The second electron miniband of an InAs/InP superlattice with three layers in 12 nm

At zero in-plane momentum, an electron's envelope u(z) has H = −(d/dz) p (d/dz) + V, with p = (38.1/m) meV nm² for a relative mass m. These model layers repeat without end:

layer | material | d (nm) | V (meV) | m
1 | InP | 2 | 600 | 0.08
2 | InAs | 7 | 0 | 0.023
3 | InAs0.5P0.5 | 3 | 300 | 0.05

Enclose miniband 2 for all Bloch vectors, in meV.

All bounds are rounded outwards (lower ones down, upper ones up). Widths, gaps and percentages come from the printed bounds.

A free (Neumann) cut lets u jump, so it can only lower the levels. A hard (Dirichlet) one forces u = 0, and can only raise them. Neither leaves any dependence on the Bloch vector. Cutting all three interfaces leaves boxes with levels V + p(jπ/d)², from j = 0 if free and j = 1 if hard. Here p ≈ 476.3, 1656.5, 762.0 and pπ²/d² ≈ 1175, 333.7, 835.6. Rounded outwards, the free levels start 0, 300, 333 and the hard ones 334, 1136, 1335.

Each level is certified by a count. A layer's solution with end values u and w gives ⟨H − E⟩ = a(u² + w²) − 2buw, where q = √(|E − V|/p), a = pq cot qd and b = pq/sin qd (hyperbolic if E < V). Adding these forms gives an exact Schur complement, a cyclic matrix in which neighbouring interfaces couple by −b (the last by +b if u is antiperiodic). So the levels below E number Σ ⌊qd/π⌋, over layers with E > V, plus that matrix's negative pivots (Wittrick–Williams).

By Floquet theory the bottom of miniband 2 is the second antiperiodic level. At E = 372.8, with p and q unrounded in the later columns:

layer | E − V | q | qd | a | b
1 | −227.2 | 0.6907 | 1.381 | 373.26 | 176.41
2 | 372.8 | 0.4744 | 3.321 | 4339.07 | −4409.66
3 | 72.8 | 0.3091 | 0.927 | 176.65 | 294.41

From the interface before layer 1, the diagonal is 549.91, 4712.33, 4515.72 and the corner entry 294.41. These rounded entries have pivots 550, 4656, 0.69, of the same signs as the exact ones, so the count is 1 + 0 = 1 and the bottom is above 372.8.

The top of miniband 2 is the second periodic level. At E = 432.9:

layer | E − V | q | qd | a | b
1 | −167.1 | 0.5923 | 1.185 | 340.324 | 190.365
2 | 432.9 | 0.5112 | 3.578 | 1813.596 | −2001.559
3 | 132.9 | 0.4176 | 1.253 | 104.726 | 335.018

From the interface before layer 1, the diagonal is 445.050, 2153.920, 1918.322 and the corner entry −335.018. These rounded entries have pivots 445, 2072, −0.038, of the same signs as the exact ones, so the count is 1 + 1 = 2 and the top is below 432.9.

Bisecting on the same count gives the levels for each choice of cut:

cut at | bottom ≥ | top ≤ | excess over the last row's width | time
every interface | 300 | 1136 | 1293% | –
middle of layer 1 only | 372.3 | 437.9 | 9.3% | 50 ms on average
middle of layer 2 only | 102 | 474 | 520% | –
middle of layer 3 only | 370 | 496 | 110% | –
no cut | 372.88 | 432.90 | – | 40 ms

With no cut, the bottom is also at most 372.89 and the top at least 432.89, so the width lies in [60.00, 60.02]. Miniband 1 ends in [98.53, 98.54], so the gap below lies in [274.34, 274.36]. Miniband 3 starts in [608.44, 608.45], so the gap above lies in [175.54, 175.56].